An atom without the Pauli principle: 29 bosons around a charge 29

In atomic units and in the continuum, 29 bosons of unit mass around a fixed charge 29 have H = Σ (pᵢ²/2 − 29/rᵢ) + Σ 1/rᵢⱼ, with 406 pairs. Bound the lowest energy E.

Final and intermediate bounds are rounded outwards (lower ones down, upper ones up). Gaps and percentages come from the printed numbers.

1. No repulsion. All 29 can be in 1s, so E ≥ −29·29²/2 = −24389/2 ≥ −12200.

2. Pair projections. Let Pᵢ project particle i on e^(−29r), outside which its energy is at least −841/8. Two particles in e^(−29r) have ⟨r₁₂⟩ = 35/464, so by Cauchy–Schwarz 1/rᵢⱼ ≥ (464/35)PᵢPⱼ. With n = Σ Pᵢ,
H ≥ −24389/8 − 2523n/8 + (232/35)n(n − 1).
Raising n lowers this while n < 3045/128, so the worst n is 24: E ≥ −24389/8 − 7569 + 128064/35 ≥ −6960.

3. Onsager's inequality with a fitted potential. The kernel (1 − e^(−μr))/r < 1/r is positive definite, and completing its square about a potential u(r)/r with u(0) = 0 gives Σ 1/rᵢⱼ ≥ Σ u(rᵢ)/rᵢ − ½∫(u′² + u″²/μ²)dr − 29μ/2. Choose a positive orbital φ with the cusp 29, and read off the Φ = u/r that makes it the ground state of p²/2 − 29/r + Φ. The rows are at and near φ's optimized power.
For φ = y·e^(−16r) with y = 1/(1 + 13r), the level is −128 and Φ = 377y + 169y². Then u′ = 208y² + 338y³, u″ = −13(416y³ + 1014y⁴) and dr = −dy/(13y²), so
∫u′² = (208²/3 + 208·169 + 0.8·169²)/13 ≤ 5571, ∫u″² = 13·(0.8·208² + 4·208·169 + 36·169²/7) ≤ 4188000,
and μ = 70 gives E ≥ −29·128 − 5571/2 − 4188000/(2·70²) − 1015 ≥ −7940.
For φ = y²·e^(−11r) with y = 1/(1 + 9r), the level is −60.5 and Φ = 360y + 243y². Then u′ = 117y² + 486y³, u″ = −9(234y³ + 1458y⁴) and dr = −dy/(9y²), so
∫u′² = (117²/3 + 117·243 + 0.8·243²)/9 ≤ 8915, ∫u″² = 9·(0.8·117² + 4·117·243 + 36·243²/7) ≤ 3856000,
and μ = 60 gives E ≥ −29·60.5 − 8915/2 − 3856000/(2·60²) − 870 ≥ −7620.

4. A trial state. All 29 in e^(−ζr), where ⟨1/r₁₂⟩ = 5ζ/8, have ⟨H⟩ = 29ζ²/2 − 841ζ + 1015ζ/4. At ζ = 81/4, E ≤ −29·(81/4)²/2 = −190269/32 ≤ −5940.

Result: −6960 ≤ E ≤ −5940. Relative to the trial energy's rise above step 1, 6260, the gaps are 16.3% (pair projections) and 26.8% (Onsager, fitted orbital). The best product state has −6120 (uncertified), 840 above the lower bound and 180 below the upper. For the power 2, the terms in μ come to about 1410, or 83.9% of that bound's gap of 1680.

Second case. 29 bosons of unit mass around a fixed charge 36 have H = Σ (pᵢ²/2 − 36/rᵢ) + Σ 1/rᵢⱼ, with 406 pairs.

1. No repulsion. All 29 can be in 1s, so E ≥ −29·36²/2 ≥ −18800.

2. Pair projections. Let Pᵢ project particle i on e^(−36r), outside which its energy is at least −162. Two particles in e^(−36r) have ⟨r₁₂⟩ = 35/576, so by Cauchy–Schwarz 1/rᵢⱼ ≥ (576/35)PᵢPⱼ. With n = Σ Pᵢ,
H ≥ −4698 − 486n + (288/35)n(n − 1).
Raising n lowers this while n < 945/32, so the worst n is 29: E ≥ −4698 − 14094 + 6681.6 ≥ −12120.

3. Onsager's inequality with a fitted potential. The kernel (1 − e^(−μr))/r < 1/r is positive definite, and completing its square about a potential u(r)/r with u(0) = 0 gives Σ 1/rᵢⱼ ≥ Σ u(rᵢ)/rᵢ − ½∫(u′² + u″²/μ²)dr − 29μ/2.
For φ = y^0.7·e^(−22.7r) with y = 1/(1 + 19r), the level is −257.645 and Φ = 554.61y + 214.795y². Then u′ = 339.815y² + 429.59y³, u″ = −19(679.63y³ + 1288.77y⁴) and dr = −dy/(19y²), so
∫u′² = (339.815²/3 + 339.815·214.795 + 0.8·214.795²)/19 ≤ 7811, ∫u″² = 19·(0.8·339.815² + 4·339.815·214.795 + 36·214.795²/7) ≤ 11820000,
and μ = 90 gives E ≥ −29·257.645 − 7811/2 − 11820000/(2·90²) − 1305 ≥ −13420.
For φ = y^1.3·e^(−19.1r) with y = 1/(1 + 13r), the level is −182.405 and Φ = 542.49y + 252.655y². Then u′ = 289.835y² + 505.31y³, u″ = −13(579.67y³ + 1515.93y⁴) and dr = −dy/(13y²), so
∫u′² = (289.835²/3 + 289.835·252.655 + 0.8·252.655²)/13 ≤ 11720, ∫u″² = 13·(0.8·289.835² + 4·289.835·252.655 + 36·252.655²/7) ≤ 8950000,
and μ = 90 gives E ≥ −29·182.405 − 11720/2 − 8950000/(2·90²) − 1305 ≥ −13010.

4. A trial state. All 29 in e^(−ζr), where ⟨1/r₁₂⟩ = 5ζ/8, have ⟨H⟩ = 29ζ²/2 − 1044ζ + 1015ζ/4. At ζ = 109/4, E ≤ −29·(109/4)²/2 = −344549/32 ≤ −10760.

Result: −12120 ≤ E ≤ −10760. Relative to the trial energy's rise above step 1, 8040, the gaps are 16.9% (pair projections) and 28.0% (Onsager, fitted orbital). The best product state has −10930 (uncertified). For the power 1.3, the terms in μ come to about 1860, or 82.7% of that bound's gap of 2250.